A donor in a square quantum well in a strong magnetic field

A unit charge sits at the origin, and the electron is kept to −0.25 < z < 0.75 by hard walls, with no image forces. In effective atomic units the nonrelativistic electron has H = ½(p + A)² − 500 − 1/r, with A = 500(−y, x, 0), so B = 1000, and the lowest Landau level is at 0. In the 3D continuum, enclose E, the second level with L_z = −1.

Bounds, including those on constants and percentages, are rounded outwards (lower ones down, upper ones up), as are the least and greatest depths. Gaps and percentages come from the printed numbers.

Binding is measured from the empty well's second level, 2π² ≈ 19.739209.

The Landau level n costs 1000n. Let Vₙ(z) be the attraction's element between levels 0 and n. A unit charge at the origin has V₀ = √500·[(1 − 2ζ²)g + 2ζ]/2, with ζ = √500·|z| and g = √π exp(ζ²) erfc ζ. That peaks at ½√(500π) ≤ 19.9, where (Vₙ/V₀)² = 1/8, 3/64 and 25/1024 for n = 1, 2, 3, and falls as 1/|z| − 0.002/|z|³. On n ≥ 1, a computed matrix norm gives 1/r ≤ 0.73n√B, so the attraction and E use at most 0.73/√1000 + 19.740/1000 ≤ 0.043 of those levels' cost. Completing the square on them puts E between the second levels of the 1D wells V₀ and
  W = V₀ + Y/0.957,  Y = Σ Vₙχₙ over all n ≥ 1.
Freezing z gives χₙ = Vₙ/(1000n), and Schur's test allows the smoothed χₙ = (1000n + ½p_z²)⁻¹Vₙ, taken on the whole line. The table's Y is summed from unrounded Vₙ.
z | axial attraction | V₀ | V₁ | V₂ | frozen Y | smoothed Y
0 | ∞ | 19.8 | 7.01 | 4.3 | 0.066 | 0.048
0.015 | 66.7 | 18.4 | 5.74 | 3.1 | 0.040 | 0.034
0.03 | 33.3 | 16.1 | 4.01 | 1.8 | 0.018 | 0.018
0.06 | 16.7 | 12.0 | 1.87 | 0.58 | 0.0037 | 0.0045
0.12 | 8.33 | 7.43 | 0.509 | 0.078 | 2.6e-4 | 3.4e-4
0.3 | 3.33 | 3.26 | 0.0477 | 0.0017 | 2.3e-6 | 2.4e-6

The nodes of u″ = −q²u, q² = 2(depth + ε), count the levels below ε. Take ε = 12.69 with the frozen W's greatest depth in each step, and ε = 14.12 with V₀'s least. Start from u(−0.25) = 0, and carry q and u′/u unrounded.
z | greatest | q | final u′/u | least | q | final u′/u
−0.25 to −0.13 | 6.98 | 6.27 | 6.70 | 3.88 | 6.00 | 6.84
−0.13 to −0.09 | 9.27 | 6.63 | 3.84 | 6.95 | 6.49 | 4.00
−0.09 to −0.07 | 11 | 6.88 | 2.68 | 9.23 | 6.83 | 2.83
−0.07 to −0.04 | 14.6 | 7.39 | 0.941 | 10.9 | 7.07 | 1.20
−0.04 to −0.03 | 16.1 | 7.59 | 0.360 | 14.5 | 7.57 | 0.621
−0.03 to −0.01 | 19.2 | 7.99 | −0.920 | 16 | 7.76 | −0.586
−0.01 to 0.02 | 19.9 | 8.07 | −3.00 | 17.6 | 7.96 | −2.57
0.02 to 0.04 | 17.7 | 7.80 | −4.50 | 14.5 | 7.57 | −3.93
0.04 to 0.07 | 14.6 | 7.39 | −7.14 | 10.9 | 7.07 | −6.20
0.07 to 0.1 | 11 | 6.88 | −11.0 | 8.54 | 6.73 | −9.33
0.1 to 0.26 | 8.57 | 6.52 | 11.7 (after a node) | 3.73 | 5.97 | 14.7 (after a node)
0.26 to 0.36 | 3.75 | 5.73 | 3.46 | 2.73 | 5.81 | 4.09
0.36 to 0.44 | 2.75 | 5.56 | 0.629 | 2.24 | 5.72 | 0.941
0.44 to 0.53 | 2.26 | 5.47 | −2.17 | 1.87 | 5.66 | −2.03
0.53 to 0.75 | 1.88 | 5.40 | −4760 | 1.32 | 5.56 | 4030 (after a node)
With 1 and 2 nodes, 12.69 ≤ E ≤ 14.12.

With fine steps, and χ₁ to χ_N smoothed and used in the trial f(z)(|0⟩ + Σχₙ|n⟩):
N | lower | upper | gap/binding | seconds
0 | 13.3658 | 13.3710 | 0.082% | 0.2
1 | 13.3663 | 13.3677 | 0.022% | 0.2
3 | 13.36640 | 13.36706 | 0.010% | 0.2
10 | 13.36642 | 13.36695 | 0.0083% | 0.2
40 | 13.36642 | 13.36694 | 0.0082% | 0.2
Relative gaps use the electron's binding energy at the best upper bound, 6.372269. The adiabatic approximation, which keeps V₀ alone, has its level between 13.37073 and 13.37100. So the fine steps account for a gap of at most 0.0043%, and that approximation misses between 0.059% and 0.072% of the binding.

The adiabatic state has ⟨V₀⟩ ≈ 5.67, ⟨z⟩ ≈ 0.30 and √⟨z²⟩ ≈ 0.393 (uncertified), and rms distance from the axis √(4/1000) ≈ 0.0632.

Varying the lower wall's z at fixed width:
lower wall's z | lower | upper
0 | 16.81296 | 16.81325
−0.125 | 14.44783 | 14.44834
−0.25 | 13.36642 | 13.36694
−0.375 | 14.37235 | 14.37283
−0.5 | 15.21620 | 15.21666